Grand potential of free fermions on the checkerboard lattice with two types of bond at T = 1

The infinite checkerboard lattice has sites A and B in each cell (r₁,r₂). With a bare letter meaning cell 0, the bonds of type 1 are the translates of A–B, A–B(1,0), A–B(0,−1) and A–B(1,−1); those of type 2 are the translates of A–A(1,0) and B–B(0,1). Spinless fermions hop with the one-particle matrix h, whose elements are −2 on type 1 and −1 on type 2, with site energies 1 on A and −1 on B measured from the chemical potential. With Boltzmann's constant 1, bound W = −T ln 2 − Ω, where Ω is the grand potential per site.

Bounds are rounded outwards (lower ones down, upper ones up), and the gaps between them come from the printed numbers.

Over h's eigenvalues ε, Ω = ⟨ε⟩/2 − T⟨ln 2cosh(ε/2T)⟩. So W is the mean of g(x) = ln cosh((1/2)√x) over the spectrum of x = h². As a sum of T ln(1 + x/ν²) over Matsubara frequencies ν, g has derivatives of alternating sign. The largest absolute row sum of h is 11, so x ≤ 121.

Summing the squares in a row of hᵏ gives the diagonal of h²ᵏ.
At A, h²: 4×2² + 3×1² = 19; h⁴: 19² + 2×8² + 2×6² + 8×4² + 8×2² + 2×1² = 723; h⁶: 4×84² + 2×38² + 4×30² + 4×26² + 25² + 2×24² + 4×20² + 2×13² + 4×10² + 6×8² + 4×4² + 8×2² + 2×1² = 42013.
At B, h²: 4×2² + 3×1² = 19; h⁴: 19² + 2×10² + 2×8² + 8×4² + 8×2² + 2×1² = 851; h⁶: 4×84² + 71² + 2×54² + 2×40² + 4×30² + 4×28² + 4×26² + 2×19² + 4×10² + 6×8² + 4×4² + 8×2² + 2×1² = 53341.

For k = 0, 1, …, the moments mₖ = ⟨xᵏ⟩ begin 1, 19, 787, 47677, 3481619, 278896489, 23499496573, 2042638158643. The means of (121 − x)xᵏ begin 102, 1512, 47550, 2287298, 142379410, 10246978596.

A Gauss, Radau or Lobatto rule replaces the spectrum by a few weighted nodes with the same moments up to order K, fixing none, one or both ends of x's range as nodes. The others are the roots of a polynomial that is orthogonal under the weight which vanishes at those ends. The rule integrates a Hermite interpolant of g, whose remainder has one sign, so rules with a node at 0 give lower bounds and the others upper bounds.
K = 1: Lobatto gives (102/121) g(0) + (19/121) g(121), so W ≥ 0.754.
   Gauss gives g(19), so W ≤ 1.500.
K = 2: Radau gives (426/787) g(0) + (361/787) g(787/19), so W ≥ 1.158.
   Radau gives 0.9607 g(252/17) + (71/1805) g(121) ≈ 1.204 + 0.189, so W ≤ 1.393.
K = 3: Lobatto gives 0.4456 g(0) + 0.5369 g(7925/252) + 0.01749 g(121) ≈ 0 + 1.135 + 0.084, so W ≥ 1.219.
   Gauss, from the roots of 71x² − 5454x + 47749, gives 0.84252 g(10.077) + 0.15748 g(66.740) ≈ 0.788 + 0.534, so W ≤ 1.322.
K = 4: Radau, from the roots of 143247x² − 14314481x + 233468912, gives 0.31794 g(0) + 0.59714 g(20.526) + 0.084922 g(79.40) ≈ 0 + 0.9452 + 0.3195, so W ≥ 1.264.
   Radau, from the roots of 213663x² − 13450733x + 99782673, gives 0.7838 g(8.591) + 0.208435 g(54.3623) + 0.007730 g(121) ≈ 0.6461 + 0.6241 + 0.0372, so W ≤ 1.308.

Gaps are relative to the last row's midpoint, W ≈ 1.28, and some odd K are skipped.
K | W ≥ | W ≤ | gap/W
5 | 1.272 | 1.292 | 1.6%
6 | 1.2798 | 1.2890 | 0.72%
7 | 1.2813 | 1.2859 | 0.36%
8 | 1.2829 | 1.2852 | 0.18%
10 | 1.28357 | 1.28410 | 0.041%
12 | 1.28373 | 1.28387 | 0.011%
14 | 1.283778 | 1.283811 | 0.0026%
16 | 1.2837899 | 1.2837982 | 0.00065%
18 | 1.2837928 | 1.2837951 | 0.00018%
19 | 1.2837931 | 1.2837943 | 9.4×10⁻⁵%
These rules and 20 exact moments took 0.2 s. The high-temperature series begins with about 2.375 − 4.099 + 16.55 − 91.75 ≈ −76.92, with growing terms. At K = 8, knowing only x ≤ 242 gives W ≤ 1.2855, and having no ceiling W ≤ 1.2859, which multiply the gap by 1.1 and 1.3.

The derivatives of ½√x tanh(√x/2T) and of √x alternate too. At K = 19, the first gives the energy −1.768892 ≤ ⟨H − μN⟩ ≤ −1.768878 per site, hence for the entropy s = (⟨H − μN⟩ − Ω)/T, 0.208048 ≤ s ≤ 0.208064. The second gives −1.886 ≤ Ω ≤ −1.870 at T = 0.